A lower bound from overlapping impurity models for angular [3]phenylene in the Hubbard model

The molecule is C₁₈H₁₀, with the SMILES C1=CC=C2C(=C1)C1=CC=C3C4=CC=CC=C4C3=C21. Its 18 carbons, numbered in that order, have one π orbital each, and the 22 bonds are 1–2–3–4–5–6, 7–8–…–18, 1–6, 4–18, 5–7, 7–18, 10–17 and 11–16. The Hamiltonian is H = −t Σ hᵢⱼ + U Σ nᵢ↑nᵢ↓, where hᵢⱼ = Σσ (c†ᵢσ cⱼσ + h.c.) hops along a bond. Here t = 1 and U = 2, so energies are in units of t.

We bound E₀, the lowest energy of this finite lattice model with 18 π electrons, by writing H as small impurity models plus free electrons.

Bounds are rounded outwards (lower ones down, upper ones up). Gaps and their percentages come from the printed numbers.

The Hückel levels are ±2.664, ±2.305, ±1.730, ±1.463, ±1.356, ±1.080, ±1, ±0.520 and ±0.422, so 18 free electrons close a shell below a gap of 0.844. The best determinant found, which breaks spin symmetry with |n↑ − n↓| up to 0.12, gives −16.082 and a matrix-product state of bond dimension 320 gives E₀ ≤ −17.262. The difference, 1.180, serves as the correlation energy.

Let P be the spin-summed density matrix of free electrons at a temperature τ. For τ = 0.5, the best of seven tried for single atoms, the chemical potential is 0.00 and the occupations, each rounded from its full value, are 1.99, 1.98, 1.94, 1.90, 1.88, 1.79, 1.76, 1.48, 1.40, 0.60, 0.52, 0.24, 0.21, 0.12, 0.10, 0.06, 0.02 and 0.01. In P, atom i is tied to just one other orbital, its bath fᵢ ∝ Σ Pᵢⱼcⱼ over j ≠ i. Since 2n↑n↓ = (n − 1)² + (n − 1), we take from H, for each atom, the two-orbital piece (nᵢ − 1)² − vΣσ(c†ᵢσfᵢσ + h.c.), with fᵢ normalized. What remains has no interaction, and the lowest energies of all the parts add up to a lower bound, although the fᵢ overlap. A piece's lowest energy is 0.5 − √(0.25 + 4v²). Below, fᵢ is row i of 100P, rounded and without its smallest entries, for the first of the equivalent atoms; v is tuned; and the slack is the piece's mean in the symmetry-averaged trial state less its bound.

atoms | fᵢ ∝ | v | energy ≥ | slack
1, 13 | 58c₆ + 57c₂ − 15c₄ + 4c₁₇ − 3c₇ | 0.47 | −0.5648 | 0.061
2, 14 | 58c₃ + 57c₁ − 15c₅ + 4c₈ − 3c₁₈ | 0.45 | −0.5296 | 0.063
3, 15 | 58c₂ + 54c₄ − 16c₆ − 11c₇ − 7c₁₇ + 3c₉ | 0.51 | −0.6360 | 0.053
4, 16 | 54c₃ + 42c₅ + 40c₁₈ − 15c₁ − 12c₈ − 5c₁₆ | 0.44 | −0.5122 | 0.083
5, 11 | 54c₆ + 42c₄ + 40c₇ − 15c₂ − 11c₁₇ − 4c₉ + 4c₁₁ | 0.46 | −0.5471 | 0.083
6, 12 | 58c₁ + 54c₅ − 16c₃ − 11c₁₈ − 7c₈ + 3c₁₀ | 0.47 | −0.5648 | 0.055
7, 10 | 54c₈ + 42c₁₈ + 40c₅ − 12c₁₀ − 11c₃ − 3c₁ + 3c₁₂ | 0.35 | −0.3603 | 0.102
8, 9 | 58c₉ + 54c₇ − 12c₄ − 12c₁₇ − 7c₆ + 4c₂ − 4c₁₁ + 3c₁₅ | 0.5 | −0.6181 | 0.063
17, 18 | 52c₁₈ + 42c₁₀ + 40c₁₆ − 12c₈ − 11c₅ − 11c₁₂ − 7c₃ + 4c₁ − 3c₁₄ | 0.42 | −0.4776 | 0.086

The 18 pieces add up to at least −9.621. H's one-body matrix less theirs has eigenvalues e = ±1.6259, ±1.2459, ±0.6726, ±0.4887, ±0.3536, ±0.1658, ±0.1078, ±0.0019 and ±0.0004, and the remainder is Σ e(n − 1) over those orbitals. With 18 electrons Σ e(n − 1) is at least −9.326, so E₀ ≥ −9.326 − 9.621 = −18.947. The 18 pieces' slacks add up to 1.298, which is 77% of the 1.685 between this and the upper bound. The pieces take so much hopping that the gap at the Fermi level shrinks from 0.844 to almost nothing in the remainder.

With P unrounded, τ sets how far the baths reach. A piece can also be a bond with its baths (orthogonalized to it and each other), any one-body terms and tuned shares of U. Each bound is found and verified in about 0.1 s for atoms and 0.9 s for bonds, and gaps are shares of the correlation energy.

τ | neighbours' share of Σ Pᵢⱼ², i ≠ j | E₀ ≥ from 18 atoms | gap | E₀ ≥ from 22 bonds | gap
0.1 | 85% | −19.872 | 221% | −18.144 | 75%
0.2 | 87% | −19.539 | 193% | −18.069 | 68%
0.3 | 90% | −19.201 | 164% | −18.018 | 64%
0.5 | 95% | −18.935 | 142% | −17.976 | 61%
0.7 | 97% | −19.014 | 148% | −17.974 | 60%
1 | 99% | −19.304 | 173% | −18.049 | 67%
2 | 99.9% | −19.794 | 215% | −18.215 | 81%

Without baths, the bounds and gaps are −25.083 (663%) for atoms, −22.917 (479%) for bonds, −20.386 (265%) for triples and −19.067 (153%) for connected sets of four. At best, −17.974 ≤ E₀ ≤ −17.262. At other U, the best of those temperatures give:

U | best determinant | E₀ ≤ | τ | E₀ ≥ from atoms | gap | τ | E₀ ≥ from bonds | gap
0.5 | −22.832 | −22.904 | 0.2 | −23.112 | 289% | 0.1 | −22.959 | 76%
1 | −20.582 | −20.873 | 0.3 | −21.532 | 226% | 0.1 | −21.087 | 74%
4 | −9.907 | −11.919 | 1 | −14.952 | 151% | 1 | −13.053 | 56%
8 | −5.343 | −6.817 | 2 | −9.835 | 205% | 2 | −7.809 | 67%